Twelve strictly correlated electrons in a dome-shaped dot with a dome-shaped core

In the continuous plane, twelve electrons have a density ρ that is the sum of a part ∝ (1 − r²/4)³ for r < 2, holding 1, and a part ∝ (1 − r²/16) for r < 4, holding 11. Pairs at distance d repel with w = 1/d. V is the least mean repulsion of any plan, a joint distribution of the 12 positions with density ρ.

Bounds on V are rounded outwards (lower ones down, upper ones up), and percentages come from the printed numbers unless stated otherwise.

A first bound uses only ∫r²ρ = 1·0.8 + 11·(16/3) = 892/15. As Σ_{i<j} d² = 12Σ|r_i|² − |Σr_i|², the mean d² of the 66 pairs is at most (2/11)·(892/15) ≈ 10.8, and since w is falling and convex in d², V is at least 66 times w at that d²: V ≥ 20.0.

Upper bounds. The mean number N(r) within r is 1, 2, … at r = 0.675, 0.995, 1.28, 1.54, 1.80, 2.05, 2.28, 2.52, 2.76, 3.03, 3.34. Cut ρ into 2400 thin annuli of equal weight, deal them into 200 equally likely configurations, optimize each one's angles and rotate it at random. Placing electrons at N(r) = t, 1 + t, 2 + t, … for 0 < t < 1 gives V ≤ 25.9485, the zigzag t, 2 − t, 2 + t, 4 − t, 4 + t, … gives 25.8819, and annealing the deal gives 25.8627 (10 s).

Lower bounds. Suppose w ≥ g = u(r) + u(r′) + Σ_{l≤L} K_l(r, r′) cos lθ at all radii and mutual angles θ, where each kernel K_l is positive semidefinite. Summed over all pairs and self-pairs, its term is a sum of squared multipole moments, which average at least those of ρ (zero for l > 0). So V ≥ 11∫ρu + ½∬ρρK₀ − ½Σ∫ρK_l(r, r). A semidefinite program finds g in 20 radial splines, and interval arithmetic checks it everywhere, lowering it slightly where needed. Gaps to the best plan are relative to its repulsion:
L | unknowns | V ≥ | gap | time | g at r = r′ = 2
0 | 210 | 18.4314 | 29% | 5 s | 0.250
1 | 420 | 23.2818 | 10% | 7 s | 0.351 + 0.143 cos θ
2 | 630 | 24.9393 | 3.6% | 7 s | 0.410 + 0.230 cos θ + 0.069 cos 2θ
3 | 840 | 25.5595 | 1.2% | 10 s | 0.448 + 0.287 cos θ + 0.112 cos 2θ + 0.036 cos 3θ
4 | 1050 | 25.7734 | 0.35% | 6 s | 0.473 + 0.326 cos θ + 0.144 cos 2θ + 0.058 cos 3θ + 0.018 cos 4θ
6 | 1470 | 25.8359 | 0.10% | 13 s | 0.490 + 0.353 cos θ + 0.166 cos 2θ + 0.076 cos 3θ + 0.031 cos 4θ + 0.010 cos 5θ + 0.002 cos 6θ
8 | 1890 | 25.8365 | 0.10% | 12 s | 0.490 + 0.352 cos θ + 0.165 cos 2θ + 0.076 cos 3θ + 0.031 cos 4θ + 0.010 cos 5θ + 0.002 cos 6θ
Terms of g under 0.0005 in size are left out.

So 25.8365 ≤ V ≤ 25.8627. What follows is uncertified. In the best plan, multipole fluctuations account for 2% of the unrounded gap (l = 0), 11% (l = 1), 12% (l = 2), 3% (l = 3), 4% (l = 4) and 4% (l = 6). The rest is any other l, w − g on the plan's pairs, and discretization.

The bound's derivative approximates the Kantorovich potential v = δV/δρ; a trap −v would balance the repulsion. The last three columns are averages over the best plan, for an electron at r and for the count within r:
r | N(r) | ρ | v − v(3.7) | r² × outward force | distance to nearest neighbour | count's variance
0.29 | 0.20 | 0.73 | 3.49 | 0.03 | 1.3 | 0.16
0.51 | 0.59 | 0.69 | 3.37 | 0.16 | 1.3 | 0.24
0.94 | 1.81 | 0.56 | 3.01 | 0.88 | 1.3 | 0.29
1.3 | 3.09 | 0.45 | 2.63 | 1.85 | 1.3 | 0.12
1.6 | 4.22 | 0.38 | 2.28 | 3.09 | 1.5 | 0.29
1.9 | 5.40 | 0.34 | 1.92 | 4.50 | 1.5 | 0.38
2.2 | 6.65 | 0.31 | 1.54 | 6.11 | 1.6 | 0.53
2.5 | 7.92 | 0.27 | 1.18 | 7.37 | 1.7 | 0.16
2.8 | 9.14 | 0.22 | 0.838 | 8.46 | 1.8 | 0.43
3.1 | 10.25 | 0.17 | 0.529 | 9.39 | 1.9 | 0.21
3.5 | 11.40 | 0.10 | 0.165 | 10.24 | 2.1 | 0.24
3.7 | 11.77 | 0.063 | 0 | 10.52 | 2.3 | 0.18

How closely the rounded series for g follow w at r = r′ = 2 (rounded and not yet lowered, they can slightly exceed it):
θ | w | L = 1 | L = 2 | L = 4 | L = 8
15° | 1.915 | 0.489 | 0.692 | 0.963 | 1.045
30° | 0.966 | 0.475 | 0.644 | 0.818 | 0.851
45° | 0.653 | 0.452 | 0.573 | 0.645 | 0.647
60° | 0.500 | 0.423 | 0.491 | 0.497 | 0.499
75° | 0.411 | 0.388 | 0.410 | 0.401 | 0.410
90° | 0.354 | 0.351 | 0.341 | 0.347 | 0.354
105° | 0.315 | 0.314 | 0.291 | 0.314 | 0.316
120° | 0.289 | 0.280 | 0.261 | 0.287 | 0.289
150° | 0.259 | 0.227 | 0.245 | 0.254 | 0.259
180° | 0.250 | 0.208 | 0.249 | 0.251 | 0.250

Each program's dual is a relaxed pair distribution. In any plan 12 + 2⟨Σ_{i<j} cos lθ⟩ is a mean square, but these distributions need to keep it nonnegative only for l ≤ L:
l | L = 1 | L = 2 | L = 4 | L = 8 | plan
1 | 0.3 | 0.1 | 0.3 | 0.3 | 0.4
2 | −114 | 1.5 | 0.3 | 0.4 | 0.7
3 | 43 | −103 | 2.4 | 0.8 | 0.7
4 | 126 | 52 | 8 | 10 | 10
5 | −35 | 22 | −48 | 3 | 2.1
6 | −82 | 101 | 62 | 1.9 | 3

Some of the plan's configurations, as radii and angles from the outermost, with their repulsion before rounding:
3.3 at 0°, 3.1 at 75°, 2.9 at 291°, 2.8 at 185°, 2.4 at 233°, 2.4 at 136°, 1.7 at 34°, 1.6 at 332°, 1.4 at 97°, 1.2 at 267°, 1.1 at 181°, 0.21 at 21°: repulsion 25.9
3.5 at 0°, 3.3 at 80°, 2.9 at 288°, 2.7 at 186°, 2.3 at 139°, 2.3 at 233°, 1.8 at 35°, 1.7 at 333°, 1.4 at 95°, 1.2 at 271°, 0.91 at 181°, 0.36 at 19°: repulsion 25.8
3.5 at 0°, 3.3 at 84°, 2.6 at 295°, 2.6 at 198°, 2.6 at 148°, 2.3 at 245°, 1.9 at 41°, 1.6 at 340°, 1.5 at 106°, 0.96 at 180°, 0.90 at 273°, 0.47 at 45°: repulsion 25.9
3.5 at 0°, 3.2 at 85°, 2.8 at 156°, 2.7 at 208°, 2.5 at 301°, 2.1 at 252°, 2.0 at 44°, 1.7 at 116°, 1.5 at 346°, 1.1 at 184°, 0.74 at 277°, 0.56 at 65°: repulsion 25.9
3.7 at 0°, 3.0 at 87°, 2.8 at 161°, 2.6 at 211°, 2.5 at 303°, 2.1 at 255°, 2.0 at 44°, 1.7 at 121°, 1.5 at 350°, 1.0 at 186°, 0.70 at 284°, 0.64 at 69°: repulsion 25.9